Barta's bound for the XXZ model on a three-armed dendrimer

For 10 spins 1/2, H = Σ (SᵢˣSⱼˣ + SᵢʸSⱼʸ + 0.5 SᵢᶻSⱼᶻ) over 9 bonds: 1–2, 1–3, 1–4, 2–5, 2–6, 3–7, 3–8, 4–9, 4–10. Bound the lowest energy E with total Sᶻ = 0, and the step from E to the lowest energy with Sᶻ = 1.

Bounds are rounded outwards (lower ones down, upper ones up) unless marked “about”. Errors and the step's range come from the printed bounds.

Rotating the sublattice {2,3,4} by π about z (Marshall) makes every exchange element −1/2, so E ≥ min Hψ/ψ for any ψ > 0 on the 252 configurations with 5 spins down. If a counts antiparallel bonds, ψ = 1 has Hψ/ψ = 1.125 − 0.75a. As a is at most 7 and averages 9×2×5×5/(10×9) = 5, −4.125 ≤ E ≤ −2.625.

Take ψ = tᵃ with t = 1.41. Exchanging an antiparallel bond's spins adds −½t^(the change in a) to the diagonal energy. The worst configuration at each a:
a | configurations | down spins of the worst | Hψ/ψ
7 | 60 | {1,3,4,5,6} | −0.625 − ½(5 + 2t⁻²) ≥ −3.628
5 | 132 | {1,2,4,5,7} | −0.125 − ½(2t² + 3) ≥ −3.614
3 | 60 | {1,2,3,5,7} | 0.375 − ½(t⁴ + 2t²) ≥ −3.590
So E ≥ −3.628. Raising t worsens the row a = 5, and lowering it a = 7. Numerically, those values of a hold 37% and 61% of the true state's weight.

For comparison, a star of d bonds with Sᶻ = m has its lowest level at −Δ/4 − ½√((d+1)²/4 + (Δ² − 1)m²) if |m| ≤ (d − 1)/2, where Δ = 0.5 is the zz coupling. Its polarized states, at Δd/4, lie higher. H is the sum of the stars of 3 bonds around {2,3,4}, with the minima −0.125 − 4/4, so E ≥ −3×1.125 = −3.375.

The eigenvector certifies −3.18249 ≤ E ≤ −3.18248. Barta's and Rayleigh's bounds, each optimized, with parameters counted after symmetry and errors relative to that upper end:
  tᵃ (1 parameter): −3.626 (14%) and −3.105 (2.4%)
  a factor per bond (2 parameters): −3.299 (3.7%) and −3.154 (0.89%)
  + pairs at distance 2 (4 parameters): −3.242 (1.9%) and −3.1792 (0.10%)
  + all pairs (4 parameters): −3.242 (1.9%) and −3.1792 (0.10%)
Rayleigh's best t is about 1.401, and at its unrounded value Barta's bound is about −3.634.

With 4 spins down, such functions give [−3.216, −3.1347]. So by them alone the step lies between −3.216 + 3.1792 = −0.0368 and −3.1347 + 3.242 = 0.1073, which doesn't even show its sign. That sector's eigenvector certifies [−3.14356, −3.14355], and the two eigenvectors narrow the difference to [0.03892, 0.03894].